First hole band in a continuum model of twisted bilayer MoTe₂ at 2.5°, with a 2 meV bias

Take a moiré period of 8.1 nm and a mass of 0.6 mₑ, rounded so that a wave p = (h, j), in reciprocal vectors 60° apart, costs 51|p|² = 51(h² + hj + j²) meV. Summing over g = (1, 0), (−1, 1), (0, −1), and with illustrative couplings, one valley's holes see −10 Σ cos(g·r + 90°) + 1 in layer 1 and −10 Σ cos(g·r − 90°) − 1 in layer 2. Tunnelling out of layer 2 multiplies by −18 Σ exp(iq·r), over q = (−1/3, −1/3), (2/3, −1/3), (−1/3, 2/3). Bloch vector k has p = k + G + K in layer 1 and k + G − K in layer 2, with K = (1/3, 1/3). G is any reciprocal vector. With bands E₁(k) ≤ E₂(k) ≤ …, bound the first one's width W and the gap Δ = min E₂ − max E₁, and test whether the band is topological.

Bounds not marked as approximate are rounded outwards (lower ones down, upper ones up), scaled squared distances up and margins down. Percentages and bounds on W and Δ come from the printed numbers.

The potential is at least −27 and the tunnelling at most 54 in norm, so H ≥ 51|p|² − 81. Using that on the waves beyond a cutoff, in the Schur complement, gives a lower matrix to set against Ritz's. At Γ and ±K, combine each wave with its turns by 120°, which takes (1, 0) to (−1, 1), and by 240°, weighted by 1, ωᵐ and ω²ᵐ, with ω = exp(2πi/3). H conserves this rotation index m, and the waves with |p|² ≤ 1/3 give these small matrices:

k | m | layer: diagonal entry | size of coupling | lowest level ≤ | with more waves
Γ | 0 | 1: 17 + 1 − 10 cos 90° = 18; 2: 17 − 1 − 10 cos 90° = 16 | 36 | −19.01 | [−22.98, −22.97]
Γ | 1 | 1: 17 + 1 − 10 cos 210° ≈ 26.66; 2: 17 − 1 − 10 cos 210° ≈ 24.66 | 18 | 7.64 | [−3.04, −3.03]
Γ | 2 | 1: 17 + 1 − 10 cos 330° ≈ 9.34; 2: 17 − 1 − 10 cos 330° ≈ 7.34 | 18 | −9.68 | [−11.28, −11.27]
K | 0 | 1: 17 + 1 − 10 cos 90° = 18; 2: −1 | 18√3 | −24.09 | [−28.42, −28.41]
K | 1 | 1: 17 + 1 − 10 cos 330° ≈ 9.34 | – | 9.34 | [−3.07, −3.06]
K | 2 | 1: 17 + 1 − 10 cos 210° ≈ 26.6603 | – | 26.67 | [4.55, 4.56]
−K | 0 | 1: 1; 2: 17 − 1 − 10 cos 90° = 16 | 18√3 | −23.56 | [−28.03, −28.02]
−K | 1 | 2: 17 − 1 − 10 cos 330° ≈ 7.34 | – | 7.34 | [−4.40, −4.39]
−K | 2 | 2: 17 − 1 − 10 cos 210° ≈ 24.6603 | – | 24.67 | [3.87, 3.88]

In the whole zone |k| ≤ 1/√3, and one lower matrix serves for all levels below −2 if the omitted waves lie higher:

waves | omitted waves at least | upper − lower for E₁ and E₂ at the corners
24 | 51(√(13/3) − 1/√3)² − 81 ≈ 34 | up to about 1.3
42 | 51(√(19/3) − 1/√3)² − 81 ≈ 111 | up to about 0.0090
72 | 51(√(31/3) − 1/√3)² − 81 ≈ 274 | up to about 8.9×10⁻⁶

The rotations and a mirror with complex conjugation leave 1/6 of the zone, a triangle with corners Γ = (0, 0), K′ = (2/3, −1/3) and K = (1/3, 1/3) (K′ is equivalent to −K). Cut it into cells, and let μ ≤ E₁ be the lower matrix's least eigenvalue. For any point c, μ − 51|k − c|² is concave in k, so its least value at the corners bounds the whole cell. With rounded entries, four triangles give E₁ ≥ −30.78:

corners | μ there | c | 51 × squared distance to c | least difference
Γ, (1/3, −1/6), (1/6, 1/6) | −22.98, −26.31, −26.49 | (0.25, 0.01) | 3.33, 1.20, 0.95 | −27.51
(1/6, 1/6), (1/3, −1/6), K | −26.49, −26.31, −28.42 | (0.33, 0.12) | 1.09, 4.15, 2.36 | −30.78
(1/3, −1/6), (1/2, 0), K | −26.31, −27.75, −28.42 | (0.33, 0.12) | 4.15, 1.17, 2.36 | −30.78
(1/3, −1/6), K′, (1/2, 0) | −26.31, −28.03, −27.75 | (0.57, −0.18) | 2.71, 0.92, 1.26 | −29.02

From above, freeze each cell's lowest state at its centre. Its energy is convex in k, so the corners prove E₁ ≤ −21.40:

corners | frozen state's energy there
Γ, (1/6, −1/12), (1/6, 1/6) | −21.40, −23.28, −24.60
(1/6, −1/12), (1/3, −1/6), (1/6, 1/6) | −23.59, −25.16, −24.14
(1/6, 1/6), (1/3, −1/6), K | −26.05, −22.02, −26.23
(1/3, −1/6), K′, K | −24.77, −24.70, −21.69

E₂ is bounded from below like E₁, after adding to the lower matrix a large multiple of the projector on the centre's lowest state, which has rank one. Conversely, E₁ ≤ −28.41053 at K, E₁ ≥ −22.97861 at Γ and E₂ ≤ −11.27537 at Γ, so Δ ≤ 11.70324 and W ≥ 5.43192. The slack is the distance to that, as a share of it. Now bisect the worst cell repeatedly, each half keeping its parent's bound if that is better. Here the corner values and distances aren't rounded.

triangles, at most | min E₁ ≥ | max E₁ ≤ | min E₂ ≥ | W ≤ | slack | time
4 | −30.64 | −21.40 | −12.23 | 9.24 | 70% | 0.2 s
16 | −28.49 | −22.95 | −11.28 | 5.54 | 2.0% | 0.8 s
64 | −28.41054 | −22.97860 | −11.27591 | 5.43194 | 0.00037% | 2.1 s

So 5.43192 ≤ W ≤ 5.43194 and 11.70269 ≤ Δ ≤ 11.70324 meV. The band is isolated, with Δ/W ≥ 2.1, and has m = 0, 0 and 0 at Γ, K and −K. Up to sign, their sum is the Chern number modulo 3, so that is a multiple of 3, perhaps zero.

As the bias (half of which is added to layer 1, and half taken from the last layer) varies from its 2 meV, these are the lowest state's m and the least margin by which it lies below the next:

bias | Γ | K | −K
0 | 0, by 11 | 0, by 24 | 0, by 24
5 | 0, by 11 | 0, by 26 | 0, by 22
15 | 0, by 10 | 0, by 31 | 0, by 18
40 | 0, by 6.8 | 0, by 40 | 0, by 10
80 | 0, by 1.6 | 0, by 41 | 0, by 3.1